LiHe₃⁸⁺ as a kite: a lower bound from the local energy, built term by term

An electron moves around these fixed nuclei, with positions (x, y, z) in bohr:
  1: charge 3 at (0.79, 0, 0)
  2: charge 2 at (−1.37, 0, 0)
  3: charge 2 at (−0.65, 0.72, 0)
  4: charge 2 at (−0.65, −0.72, 0)
E is the ground-state energy. In atomic units, without the constant repulsion between the nuclei, H = −∇²/2 + V, where V is the sum over the nuclei of −(charge)/(distance from the nucleus). Write Δ for ∇².
A variational calculation with many Gaussians gives E ≈ −8.295 (computed). The task is to prove a lower bound without a basis set.

Terms that are alike share a coefficient, and are written as sums:
  Σ is over all the nuclei
  Σ_A is over nucleus 1
  Σ_B is over nucleus 2
  Σ_C is over nuclei 3 and 4
  Σ_L is over the pair (3, 4), 1.4 apart
  Σ_M is over the pairs (1, 3) and (1, 4), 1.6 apart
  Σ_N is over the pair (1, 2), 2.2 apart
  Σ_T is over the triple (2, 3, 4)
Inside a sum, a, b and d are the electron's distances from the first, second and third nucleus. So |∇a| = 1 and Δa = 2/a, and c = ∇a·∇b is the cosine of the angle between the directions to the two nuclei. Also r² = x² + y² + z².

The local energy of φ = exp(−S) is
  W = Hφ/φ = V + ΔS/2 − |∇S|²/2.
For any state ψ, integration by parts gives ⟨ψ|H − W|ψ⟩ = ∫|∇ψ − ψ∇φ/φ|²/2 ≥ 0, so E ≥ inf W (Barta's inequality). Here S must be finite inside the region. It may have cusps, but no kink across a surface, which would add a delta function to W. W is concave in the coefficients of S, so optimizing them is a convex problem with one constraint for each configuration, and only a few constraints are active. Adding a multiple of f to S changes W at the rate Δf/2 − ∇S·∇f. It can raise the best bound by at most its coefficient times the sum of these rates, weighted by the active constraints' Lagrange multipliers. Limits are for ε → 0⁺. Where W diverges, the constraint is that its leading coefficient is not negative, and the rates are those of that coefficient. The rates use the printed coefficients. Multipliers and optimized values are only computed. The multipliers add up to 1, apart from those where W diverges, and negligible ones are left out. “Proved” means that W ≥ the bound was verified for all configurations by interval arithmetic on boxes, with 1/r as a coordinate far away, and with each pole bounded through its coefficient. Proved bounds are rounded down, and the gaps and their percentages come from the bounds and E as printed.

Start with S = α Σ_A(a) + β Σ_B(a) + γ Σ_C(a), a product of orbitals on all the nuclei. W's poles at the nuclei must not be negative, so α ≥ 3, β ≥ 2 and γ ≥ 2. But far away all the ∇a are parallel, so |∇S|² tends to at least 81, and the best bound is only −81/2. S needs each cusp only near its own nucleus.

Each new term comes from a scan of simple ones, with additive constants sized from the variational calculation. Every candidate in turn is added, with all the coefficients roughly optimized, and one is picked by how close its bound comes to the computed E, with a penalty for a long formula. The other candidates shown are sampled afterwards, favouring those that gain, but leaving out any that beat it or nearly tie. Pairs of the candidates shown are tried too, though some may be skipped. A pair is kept only if it looks clearly better than those tried that include the term picked and have no tiny coefficient. The search also tries dropping a term that it added earlier. These tries are reported only when they are adopted.

Round 1. About 350 candidates are tried for a term δf, including these:
  f = ln(0.03 Σ_A(exp(−1.5a)) + Σ_B(exp(−1.5a)) + Σ_C(exp(−1.5a))).
  f = ln(1.5 Σ_A(exp(−1.5a)) + Σ_B(exp(−1.5a)) + Σ_C(exp(−1.5a))).
  f = (x³ − 3xy²)/(0.3 + r²)², Δf = −36x³/(0.3 + r²)³ + 108xy²/(0.3 + r²)³ + 24r²x³/(0.3 + r²)⁴ − 72r²xy²/(0.3 + r²)⁴.
  f = ln(Σ(1/(1 + a)⁴)), for which, with m for the sum, ∇m = Σ((−4/(1 + a)⁵)∇a), Δm = Σ(20/(1 + a)⁶ − 8/(a(1 + a)⁵)) and Δf = Δm/m − |∇m|²/m².
  f = ln(Σ(1/(3 + a)⁴)), for which, with m for the sum, ∇m = Σ((−4/(3 + a)⁵)∇a), Δm = Σ(20/(3 + a)⁶ − 8/(a(3 + a)⁵)) and Δf = Δm/m − |∇m|²/m².
With all the coefficients optimized again:
  f | best δ | bound
  ln(0.03 Σ_A(exp(−1.5a)) + Σ_B(exp(−1.5a)) + Σ_C(exp(−1.5a))) | −4.6 | −11.47
  ln(1.5 Σ_A(exp(−1.5a)) + Σ_B(exp(−1.5a)) + Σ_C(exp(−1.5a))) | −2.1 | −8.59
  (x³ − 3xy²)/(0.3 + r²)² | no gain (meaning under about 1% of what is left to gain)
  ln(Σ(1/(1 + a)⁴)) | −0.79 | −9.75
  ln(Σ(1/(3 + a)⁴)) | −3.4 | −9.26
Keep ln(1.5 Σ_A(exp(−1.5a)) + Σ_B(exp(−1.5a)) + Σ_C(exp(−1.5a))), so that S = α Σ_A(a) + β Σ_B(a) + γ Σ_C(a) + δ ln(1.5 Σ_A(exp(−1.5a)) + Σ_B(exp(−1.5a)) + Σ_C(exp(−1.5a))).
With δ = −2.13, γ = −0.08, β = 0.13 and α = 0.27, E ≥ −8.6 is proved, which leaves a gap of 0.31 to the computed E.
At the optimum, the active constraints are:
  (1) (−0.8, 0, 0.4), 0.70 from nucleus 2: multiplier 0.57
  (2) (0.82, 0, 0.27), 0.27 from nucleus 1: multiplier 0.26
  (3) (−0.84, 0.91, 0), 0.27 from nucleus 3: multiplier 0.17

Round 2. About 340 candidates are tried for a term ηf, including these:
  f = ln(Σ(1/(3 + a)⁴)).
  f = Σ_M(ln(a + b)), Δf = Σ_M(2/(a(a + b)) + 2/(b(a + b)) − 2(1 + c)/(a + b)²).
  f = Σ_B(ln(0.5 + a)), Δf = Σ_B(2/(a(0.5 + a)) − 1/(0.5 + a)²).
  f = ln(Σ_A(exp(−4a)) + Σ_B(exp(−4a)) + 30 Σ_C(exp(−4a))).
  f = Σ_T(ln(a² + b² + d²)).
  f = ln(0.03 Σ_A(exp(−2.5a)) + Σ_B(exp(−2.5a)) + Σ_C(exp(−2.5a))).
With all the coefficients optimized again:
  f | rates at (1), (2), (3) | weighted sum | best η | bound
  ln(Σ(1/(3 + a)⁴)) | 0.096, 0.089, 0.23 | 0.12 | 0.55 | −8.568
  Σ_M(ln(a + b)) | 0.16, −0.63, −2.2 | −0.45 | −0.065 | −8.574
  Σ_B(ln(0.5 + a)) | 0.040, −0.33, −0.49 | −0.15 | −0.15 | −8.581
  ln(Σ_A(exp(−4a)) + Σ_B(exp(−4a)) + 30 Σ_C(exp(−4a))) | 4.2, 0.28, −3.6 | 1.9 | 0.013 | −8.576
  Σ_T(ln(a² + b² + d²)) | 1.9, −0.89, −2.1 | 0.49 | 0.020 | −8.588
  ln(0.03 Σ_A(exp(−2.5a)) + Σ_B(exp(−2.5a)) + Σ_C(exp(−2.5a))) | 0.99, 1.8, −1.2 | 0.83 | 0.15 | −8.510
Keep ln(0.03 Σ_A(exp(−2.5a)) + Σ_B(exp(−2.5a)) + Σ_C(exp(−2.5a))), so that S = α Σ_A(a) + β Σ_B(a) + γ Σ_C(a) + δ ln(1.5 Σ_A(exp(−1.5a)) + Σ_B(exp(−1.5a)) + Σ_C(exp(−1.5a))) + η ln(0.03 Σ_A(exp(−2.5a)) + Σ_B(exp(−2.5a)) + Σ_C(exp(−2.5a))).
With η = 0.15, δ = −2.38, γ = 0.02, β = 0.05 and α = 0.052, E ≥ −8.52 is proved, which leaves a gap of 0.23.
At the optimum, the active constraints are:
  (1) (−0.87, 0, 0.41), 0.65 from nucleus 2: multiplier 0.4
  (2) (−0.64, 0.76, 0.33), 0.33 from nucleus 3: multiplier 0.39
  (3) (−1.43, 0, 0.33), 0.34 from nucleus 2: multiplier 0.13
  (4) (0.62, 0.27, 0), 0.32 from nucleus 1: multiplier 0.06
  (5) (0.87, 0, 0), 0.080 from nucleus 1: multiplier 0.02

Round 3. About 330 candidates are tried for a term ζf, including these:
  f = Σ_L(ln(a + b)), Δf = Σ_L(2/(a(a + b)) + 2/(b(a + b)) − 2(1 + c)/(a + b)²).
  f = Σ_M(1/(a² + b²)), Δf = Σ_M(−12/(a² + b²)² + 8a²/(a² + b²)³ + 8b²/(a² + b²)³ + 16abc/(a² + b²)³).
  f = Σ_L(ln(0.1 + (a − b)²)), Δf = Σ_L(4(a − b)/(a(0.1 + (a − b)²)) − 4(a − b)/(b(0.1 + (a − b)²)) + 4(1 − c)/(0.1 + (a − b)²) + 8(a − b)²(c − 1)/(0.1 + (a − b)²)²).
  f = Σ_M(ln(a + b)).
  f = Σ_C(a²/(2 + a)), Δf = Σ_C(6/(2 + a) − 6a/(2 + a)² + 2a²/(2 + a)³).
  f = 1/(1 + r²), Δf = 8r²/(1 + r²)³ − 6/(1 + r²)².
With all the coefficients optimized again:
  f | rates at (1), (2), (3), (4), (5) | weighted sum | best ζ | bound
  Σ_L(ln(a + b)) | 0.24, −0.58, −0.93, 0.60, −1.6 | −0.25 | −0.12 | −8.493
  Σ_M(1/(a² + b²)) | 0.27, 0.70, 0.61, −1.4, 2.2 | 0.42 | 0.038 | −8.502
  Σ_L(ln(0.1 + (a − b)²)) | 28, −3.5, 17, −6.9, 7.3 | 12 | 0.00092 | −8.505
  Σ_M(ln(a + b)) | 0.045, −0.72, −1.5, 1.7, 6.5 | −0.23 | −0.046 | −8.505
  Σ_C(a²/(2 + a)) | 0.73, −0.11, −0.64, 1.7, −3.2 | 0.20 | 0.40 | −8.460
  1/(1 + r²) | 0.064, 0.53, 0.54, −0.76, 1.5 | 0.29 | 0.070 | −8.498
Keep Σ_C(a²/(2 + a)), so that S = α Σ_A(a) + β Σ_B(a) + γ Σ_C(a) + δ ln(1.5 Σ_A(exp(−1.5a)) + Σ_B(exp(−1.5a)) + Σ_C(exp(−1.5a))) + η ln(0.03 Σ_A(exp(−2.5a)) + Σ_B(exp(−2.5a)) + Σ_C(exp(−2.5a))) + ζ Σ_C(a²/(2 + a)).
With ζ = 0.4, η = 0.17, δ = −2.5, γ = −0.17, β = −0.062 and α = −0.05, E ≥ −8.464 is proved, which leaves a gap of 0.17.
At the optimum, the active constraints are:
  (1) (0.67, 0.41, 0), 0.43 from nucleus 1: multiplier 0.542
  (2) (−0.8, 0, 0.2), 0.60 from nucleus 2: multiplier 0.23
  (3) (1, 0, 0), 0.21 from nucleus 1: multiplier 0.12
  (4) (−1.5, 0, 0.25), 0.28 from nucleus 2: multiplier 0.1
  (5) (−0.62, 0.78, 0), 0.067 from nucleus 3: multiplier 0.008

Round 4. About 320 candidates are tried for a term κf, including these:
  f = x²/(0.1 + r²), Δf = 2/(0.1 + r²) − 14x²/(0.1 + r²)² + 8r²x²/(0.1 + r²)³.
  f = ln(Σ(1/(2 + a²))), for which, with m for the sum, ∇m = Σ((−2a/(2 + a²)²)∇a), Δm = Σ(8a²/(2 + a²)³ − 6/(2 + a²)²) and Δf = Δm/m − |∇m|²/m².
  f = Σ_N(ln(0.3 + (a − b)²)), Δf = Σ_N(4(a − b)/(a(0.3 + (a − b)²)) − 4(a − b)/(b(0.3 + (a − b)²)) + 4(1 − c)/(0.3 + (a − b)²) + 8(a − b)²(c − 1)/(0.3 + (a − b)²)²).
  f = Σ_N((a − b)²/(a + b)²), Δf = Σ_N(4(a − b)/(a(a + b)²) − 4(a − b)/(b(a + b)²) + 4(1 − c)/(a + b)² − 4(a − b)²/(a(a + b)³) − 4(a − b)²/(b(a + b)³) + 12(1 + c)(a − b)²/(a + b)⁴).
  f = x²/(1 + r²), Δf = 2/(1 + r²) − 14x²/(1 + r²)² + 8r²x²/(1 + r²)³.
With all the coefficients optimized again:
  f | rates at (1), (2), (3), (4), (5) | weighted sum | best κ | bound
  x²/(0.1 + r²) | 0.37, −2.0, −2.4, −0.59, 1.9 | −0.59 | −0.030 | −8.446
  ln(Σ(1/(2 + a²))) | −0.13, −0.66, 0.62, 0.26, 0.088 | −0.12 | −0.31 | −8.437
  Σ_N(ln(0.3 + (a − b)²)) | −0.091, −2.1, −3.8, −2.6, 3.4 | −1.2 | −0.0078 | −8.452
  Σ_N((a − b)²/(a + b)²) | 1.0, 0.30, −0.66, −0.18, 0.68 | 0.52 | 0.054 | −8.436
  x²/(1 + r²) | 0.16, −0.40, −2.5, −0.93, 0.89 | −0.39 | −0.15 | −8.408
Keep x²/(1 + r²), so that S = α Σ_A(a) + β Σ_B(a) + γ Σ_C(a) + δ ln(1.5 Σ_A(exp(−1.5a)) + Σ_B(exp(−1.5a)) + Σ_C(exp(−1.5a))) + η ln(0.03 Σ_A(exp(−2.5a)) + Σ_B(exp(−2.5a)) + Σ_C(exp(−2.5a))) + ζ Σ_C(a²/(2 + a)) + κx²/(1 + r²).
With κ = −0.15, ζ = 0.6, η = 0.13, δ = −2.464, γ = −0.226, β = −0.167 and α = −0.083, E ≥ −8.413 is proved, which leaves a gap of 0.12.

So far, S = −0.083 Σ_A(a) − 0.167 Σ_B(a) − 0.226 Σ_C(a) − 2.464 ln(1.5 Σ_A(exp(−1.5a)) + Σ_B(exp(−1.5a)) + Σ_C(exp(−1.5a))) + 0.13 ln(0.03 Σ_A(exp(−2.5a)) + Σ_B(exp(−2.5a)) + Σ_C(exp(−2.5a))) + 0.6 Σ_C(a²/(2 + a)) − 0.15x²/(1 + r²)
gives E ≥ −8.413. The gap is 1.4% of the binding energy, −E.

The search went further. Those steps are left out, as each gained little or was not proved, but they did lead to a better bound. The best one proved is E ≥ −8.397, which leaves a gap of 0.10, and comes from
  S = −0.074 Σ_A(a) − 0.248 Σ_B(a) − 0.1509 Σ_C(a) − 2.54 ln(1.5 Σ_A(exp(−1.5a)) + Σ_B(exp(−1.5a)) + Σ_C(exp(−1.5a))) + 0.085 ln(0.03 Σ_A(exp(−2.5a)) + Σ_B(exp(−2.5a)) + Σ_C(exp(−2.5a))) + 0.6 Σ_C(a²/(2 + a)) − 0.14x²/(1 + r²) + 0.2 ln(Σ_A(exp(−1.5a)) + Σ_B(exp(−1.5a)) + 5 Σ_C(exp(−1.5a))).